A strict-correlation bound on the ground state of two electrons hopping on 5 sites of a kagome lattice

A finite lattice model has two spin-polarized electrons, at most one per site. Along two unit vectors at 60°, the sites are A (0,0), B (1,0), C (0,1), D (0,2), E (1,2):

  A B
   C
    D E

The Coulomb pair energy 100/r is rounded to w = 100, 58, 50, 38 at squared distances r² = 1, 3, 4, 7. With n_i counting the particles on site i, the Hamiltonian is Ĥ = T + W, where W is the total repulsion and T hops with amplitude −t = −50 along the bonds AB, AC, BC, CD, DE. E₀ is its lowest eigenvalue.

Bounds are rounded outwards (lower ones down, upper ones up). Gaps come from the printed numbers.

The pair energies are
    B   C   D   E
A 100 100  50  38
B     100  58  50
C         100  58
D             100

Upper bounds. Without hopping, the best configuration (list of occupied sites) is AE, with repulsion 38, so E₀ ≤ 38. A trial vector from diagonalizing 10 states gives E₀ ≤ −100.99, with ⟨n⟩ = A 0.40, B 0.35, C 0.29, D 0.44, E 0.53 (rounding makes them total 2.01). Gaps are relative to the 138.99 that hopping gains.

Lower bounds. For any potential u, Ĥ = (T + Σ u_i n_i) + (W − Σ u_i n_i). The first part describes free fermions, and is at least the sum of its lowest filled levels, which are rounded down here. The second is classical, and is at least its minimum over the 10 configurations.
1. Take u = 0. The filled levels sum to −110.72 − 50.00 = −160.72. The classical minimum is 38, at AE. So E₀ ≥ −122.72 (gap 16%).
2. Take the mean field of the trial occupations, Σ_{j≠i} w_ij ⟨n_j⟩, rounded and shifted: u = (12, 27, 56, 28, 0). The filled levels sum to −79.56 − 36.78 = −116.34. The classical minimum is 58 − 56 = 2, at CE. So E₀ ≥ −114.34 (gap 9.6%).
3. Maximize over u, which is Kohn–Sham theory with the strictly correlated functional, and round: u = (34, 42, 54, 12, 0). The filled levels sum to −74.18 − 36.12 = −110.30. The classical minimum is 50 − 46 = 4, at AD (tied with AE, BC, BD and CE). So E₀ ≥ −106.30 (gap 3.8%).

Before u is rounded, mixtures of the free ground states and of the classical minima share one density, A 0.37, B 0.33, C 0.31, D 0.47, E 0.53 (uncertified; rounding makes them total 2.01). The determinant of the filled levels is itself a trial state, with energy at most −99.7. The gap of 5.31 has two sources: the trial vector lies 0.91 above step 3's sum of levels and 4.40 above its classical minimum. Eight of the vector's likeliest configurations are
configuration | repulsion W | Σu | W − Σu above its minimum | probability
AE | 38 | 34 | 0 | 0.196
AD | 50 | 46 | 0 | 0.181
BE | 50 | 42 | 4 | 0.168
BD | 58 | 54 | 0 | 0.160
CE | 58 | 54 | 0 | 0.156
CD | 100 | 66 | 30 | 0.092
AC | 100 | 88 | 8 | 0.020
BC | 100 | 96 | 0 | 0.018

Changing the hopping, with u optimized anew and each gap relative to that hopping's gain:
t | E₀ ≥, with u = 0 | E₀ ≥, best u | E₀ ≤ | gap
2 | 31.5 | 36.950 | 37.092 | 16%
5 | 21.9 | 31.78 | 32.61 | 15%
20 | −26.3 | −11.65 | −7.81 | 8.4%
50 | −122.8 | −106.30 | −100.99 | 3.8%
200 | −604.9 | −587.10 | −581.01 | 0.98%